Stretching zero-point energy of the ethylammonium ion

Consider the 8 bonds to hydrogen of the ethylammonium ion (SMILES CC[NH3+]), leaving out all other motion: 1 and 2 are C–H (1.102 Å, a = 1.92 Å⁻¹); 3 is C–H (1.100 Å, a = 1.91 Å⁻¹); 4 and 5 are C–H (1.099 Å, a = 1.93 Å⁻¹); 6 and 7 are N–H (1.031 Å, a = 2.13 Å⁻¹); 8 is N–H (1.031 Å, a = 2.12 Å⁻¹). With Δrᵢ a bond's extension and aᵢ its Morse parameter, let xᵢ = aᵢΔrᵢ ∈ ℝ, pᵢ = −i∂/∂xᵢ and yᵢ = 1 − exp(−xᵢ). Wilson's kinetic matrix and B3LYP/def2-SVP force constants, rounded and without couplings under 0.4%, give symmetric matrices g and f. In cm⁻¹, H = p·gp + y·fy, with

p·gp = 66.8(p₁² + p₂²) + 66.1p₃² + 67.5(p₄² + p₅²) + 81.3(p₆² + p₇²) + 80.6p₈² − 3.4p₁p₂ − 3.1(p₁p₃ + p₂p₃) − 3.3p₄p₅ − 3.2(p₆p₇ + p₆p₈ + p₇p₈),
y·fy = 36200(y₁² + y₂²) + 37200y₃² + 36400(y₄² + y₅²) + 36600(y₆² + y₇²) + 37100y₈² + 330y₄y₅ + 310y₆y₇.

Bound its lowest eigenvalue E. All claims are about this model, not about experiment.

Bounds, including any figure marked "at least", are rounded outwards (lower ones down, upper ones up); within lower bounds, ε and d·η/2 are rounded up, and the bonds' energies down. The percentages below come from the printed numbers.

Uncoupled, each bond would be a Morse oscillator with energy √(gᵢᵢfᵢᵢ) − gᵢᵢ/4, in all 2·1538.343 + 1551.569 + 2·1550.607 + 2·1704.662 + 1709.087 = 12847.880. Since |2gᵢⱼpᵢpⱼ| ≤ ε(gᵢᵢpᵢ² + gⱼⱼpⱼ²) for ε = |gᵢⱼ|/√(gᵢᵢgⱼⱼ), and likewise for f, paying for the cross terms leaves the shares (0.95, 0.95, 0.952, 0.975, 0.975, 0.96, 0.96, 0.96) of the gᵢᵢ and (1, 1, 1, 0.995, 0.995, 0.995, 0.995, 1) of the fᵢᵢ. So E ≥ 2·1499.8 + 1514.26 + 2·1527.43 + 2·1666.39 + 1674.95 = 12576.45, and with one quantum in bond 1 the next level is at least 15480.87.

Completing a square with any vector field F(x) gives p·gp ≥ div F − F·g⁻¹F. Take F = N(y − η) for a matrix N with diagonal d, so that div F = Σdᵢ(1 − yᵢ), and put η = f⁻¹d/2. What remains is a quadratic form, and

E ≥ tr N − d·η/2 whenever f − Nᵀg⁻¹N ⪰ 0.

For N = diag(1516.5, 1516.5, 1531.2, 1551.7, 1551.7, 1694.2, 1694.2, 1694.7) that matrix has the pivots 1730, 1270, 8.30, 708, 0.982, 1270, 1020, 0.493, and E ≥ 12750.7 − 138.85. The choice N = √(gf) makes the matrix vanish. Its trace is half the sum of the harmonic frequencies 3041.3, 3103.4, 3149.4, 3164.2, 3165.8, 3388.7, 3476.4, 3492.1, which before their rounding is at least 12990.752. It has d = (1554.81, 1554.81, 1567.88, 1567.32, 1567.32, 1724.78, 1724.78, 1729.07) and η = (0.0215, 0.0215, 0.0211, 0.0214, 0.0214, 0.0235, 0.0235, 0.0233), whose unrounded values give d·η/2 ≤ 144.116.

From above, take the product of exp(−bᵢ(1 − mᵢ)xᵢ + bᵢyᵢ), with b = (23.28, 23.28, 23.72, 23.22, 23.22, 21.22, 21.22, 21.45) and means ⟨y⟩ = m = (0.0215, 0.0215, 0.0211, 0.0214, 0.0214, 0.0235, 0.0235, 0.0233). Its energy is 6351.82 (kinetic) + 6352.13 (variances) + 144.26 (m·fm). Ritz's method multiplies it by polynomials in y. Each distance below is to the best opposite bound, 12846.648431 or 12846.648433, relative to the anharmonic correction 144.116.

method | bound | distance | time
N diagonal | ≥ 12611.85 | 163% | 30 ms
N on bonds that meet (22 entries) | ≥ 12846.636 | 0.0086% | 40 ms
N full (64 entries) | ≥ 12846.636 | 0.0086% | 10 ms
degree 0 (1 function) | ≤ 12848.3 | 1.1% | 50 ms
degree 2 (45 functions) | ≤ 12846.673 | 0.017% | 60 ms
degree 4 (495 functions) | ≤ 12846.648469 | 2.6×10⁻⁵% | 70 ms
degree 6 (3003 functions) | ≤ 12846.648433 | 1.4×10⁻⁶% | 200 ms

Temple's inequality, with the variance 0.002547 at degree 6 and the next level's bound 15480.87, gives E ≥ 12846.648431. That beats the full N. So 12846.648431 ≤ E ≤ 12846.648433 for the ethylammonium ion, and the uncoupled value is too high by at least 1.2.

Forcing some entries of N to zero, and maximizing its trace again, shows what the 5 kinds of pair with the largest |NᵢⱼNⱼᵢ| are worth; the loss is the fall in the lower bound. Couplings are relative to the geometric mean of the diagonal, and the correlation of the y's is the Ritz state's.

pairs | bonds | in g | in f | correlation | loss
(1,2) | C–H, C–H | −0.025 | 0 | −0.013 | 39
(1,3) (2,3) | C–H, C–H | −0.023 | 0 | −0.012 | 51
(6,8) (7,8) | N–H, N–H | −0.020 | 0 | −0.010 | 47
(4,5) | C–H, C–H | −0.024 | 0.005 | −0.014 | 31
(6,7) | N–H, N–H | −0.020 | 0.004 | −0.012 | 26

For other masses, recalculate the full N, and the Ritz value at degree 6 with b and m adapted to the new g. A deuteron on bond 1 makes g₁₁ = 35.99 and 12440.447 ≤ E ≤ 12440.461. A deuteron on bond 3 makes g₃₃ = 35.61 and 12436.871 ≤ E ≤ 12436.885. A deuteron on bond 4 makes g₄₄ = 36.37 and 12437.346 ≤ E ≤ 12437.360. A deuteron on bond 6 makes g₆₆ = 43.39 and 12391.062 ≤ E ≤ 12391.076. A deuteron on bond 8 makes g₈₈ = 43.04 and 12390.231 ≤ E ≤ 12390.245. In this model deuterium therefore prefers bond 8 (N–H), by at least 0.81 cm⁻¹.

Gaps and ratios use the printed bounds unless stated. Intermediate decimals and uncertified values are each rounded from full precision. The final lower bound is from Temple's inequality.